A sum of squares for a compass model on an infinite triangular tube

Each site has a spin ½ with Pauli matrices X, Y, Z, and a string is a product of these. H is the sum of h over all shifts of the site numbers by multiples of 3. Enclose the ground-state energy per cell, e₀, for
  h = 3Y₁Y₂ + 3X₁X₃ − 2Z₁Z₄ + 3Z₂Z₃ − 2X₂X₅ − 2Y₃Y₆

Bounds are rounded outwards (lower ones down, upper ones up). Unless stated otherwise, percentages come from the rounded numbers as printed.

Giving each term its own lowest eigenvalue, e₀ ≥ −15. The aim is to write the energy as a constant plus squares A†A, whose means cannot be negative. H is unchanged by shifts. Average the ground state over them, and write ≃ between operators that then have equal means. In A†A, two strings with real coefficients leave a cross term only if they commute, and a relative factor i reverses that. Take
  A₁ = 2 − 3Z₁Z₄ − 2Z₂Z₃ + X₄X₆ + 2iY₂Z₃X₅ + iZ₁X₄Y₅
    A₁†A₁ = 23 − 12Z₁Z₄ − 8Z₂Z₃ + 4X₄X₆ + 12Z₁Z₂Z₃Z₄ + 6Y₄Y₅ − 4Z₂Z₃X₄X₆ − 8X₂X₅ ≃ 23 − 12Z₁Z₄ − 8Z₂Z₃ + 4X₁X₃ + 12Z₁Z₂Z₃Z₄ + 6Y₁Y₂ − 4Z₂Z₃X₄X₆ − 8X₂X₅
  A₂ = 6 + 3Y₄Y₅ + 3X₄X₆ − 3Z₄Z₇ + 2Z₅Z₆ + iY₁Z₂X₅ − iY₂Z₃X₅
    A₂†A₂ = 69 + 36Y₄Y₅ + 36X₄X₆ − 36Z₄Z₇ + 24Z₅Z₆ + 6Y₁Z₂Y₄Z₅ − 6Y₂Z₃Y₄Z₅ − 12Z₄Z₅Z₆Z₇ − 4Y₁Z₂Y₅Z₆ + 4Y₂Z₃Y₅Z₆ ≃ 69 + 36Y₁Y₂ + 36X₁X₃ − 36Z₁Z₄ + 24Z₂Z₃ + 6Y₁Z₂Y₄Z₅ − 6Y₂Z₃Y₄Z₅ − 12Z₁Z₂Z₃Z₄ − 4Y₁Z₂Y₅Z₆ + 4Y₂Z₃Y₅Z₆
  A₃ = 8 + 3X₁X₃ + 4Z₂Z₃ − 6Y₃Y₆ + X₄X₆
    A₃² = 126 + 48X₁X₃ + 64Z₂Z₃ − 96Y₃Y₆ + 16X₄X₆ + 6X₁X₃X₄X₆ + 8Z₂Z₃X₄X₆ ≃ 126 + 64X₁X₃ + 64Z₂Z₃ − 96Y₃Y₆ + 6X₁X₃X₄X₆ + 8Z₂Z₃X₄X₆
  A₄ = 6X₂ − 6X₅ + 2iY₁Z₂ − 2iY₂Z₃ − 3iY₄Z₅ + 2iY₅Z₆
    A₄†A₄ = 93 − 72X₂X₅ + 24Y₁Y₂ + 24Z₂Z₃ + 36Y₄Y₅ + 24Z₅Z₆ − 12Y₁Z₂Y₄Z₅ + 8Y₁Z₂Y₅Z₆ + 12Y₂Z₃Y₄Z₅ − 8Y₂Z₃Y₅Z₆ ≃ 93 − 72X₂X₅ + 60Y₁Y₂ + 48Z₂Z₃ − 12Y₁Z₂Y₄Z₅ + 8Y₁Z₂Y₅Z₆ + 12Y₂Z₃Y₄Z₅ − 8Y₂Z₃Y₅Z₆
Let W = 2A₁†A₁ + 2A₂†A₂ + A₃² + A₄†A₄, and compare it with the energy term by term:
operator | coefficient in W | in 48h
Y₁Y₂ | 2·6 + 2·36 + 60 = 144 | 144
X₁X₃ | 2·4 + 2·36 + 64 = 144 | 144
Z₁Z₄ | 2·(−12) + 2·(−36) = −96 | −96
Z₂Z₃ | 2·(−8) + 2·24 + 64 + 48 = 144 | 144
X₂X₅ | 2·(−8) − 72 = −88 | −96
Y₃Y₆ | −96 | −96
Z₁Z₂Z₃Z₄ | 2·12 + 2·(−12) = 0 | 0
Z₂Z₃X₄X₆ | 2·(−4) + 8 = 0 | 0
Y₁Z₂Y₄Z₅ | 2·6 − 12 = 0 | 0
Y₂Z₃Y₄Z₅ | 2·(−6) + 12 = 0 | 0
Y₁Z₂Y₅Z₆ | 2·(−4) + 8 = 0 | 0
Y₂Z₃Y₅Z₆ | 2·4 − 8 = 0 | 0
X₁X₃X₄X₆ | 6 | 0
1 | 2·23 + 2·69 + 126 + 93 = 403 | 0
So 48h ≃ W − 403 − 8X₂X₅ − 6X₁X₃X₄X₆. As ⟨W⟩ ≥ 0 and no string's mean exceeds 1 in size, e₀ ≥ (−403 − 8 − 6)/48 = −139/16 = −8.6875.

For an upper bound, take the state (unnormalized, with Z = 1 on ↑), repeated every three sites:
  4|↑↑↑⟩ + 6i|↑↑↓⟩ + 6|↑↓↑⟩ + 4i|↑↓↓⟩ + (−1 − i)|↓↑↑⟩ + (−1 − i)|↓↑↓⟩ + (1 − i)|↓↓↑⟩ + (−1 + i)|↓↓↓⟩ on sites 1, 2 and 3, with ⟨Z₁⟩ = ⟨X₂⟩ = ⟨Y₃⟩ = 6/7, ⟨X₁X₃⟩ = ⟨Y₁Y₂⟩ = ⟨Z₂Z₃⟩ = −5/14
A term's mean is the product of its parts' means in the blocks. This gives ⟨h⟩ = 3·(−5/14) + 3·(−5/14) − 2·(6/7)·(6/7) + 3·(−5/14) − 2·(6/7)·(6/7) − 2·(6/7)·(6/7) = −747/98 ≤ −7.6224.

Hence −8.6875 ≤ e₀ ≤ −7.6224, a gap of 14% of the trial energy's depth below the spectrum's mean (at 0). A ring of 12 sites gives −7.777 (uncertified). Of the unrounded lower bound's slack in that ring, in shares rounded to add up, the squares in turn hold 15%, 41%, 23%, 5%, and the leftover terms 16%.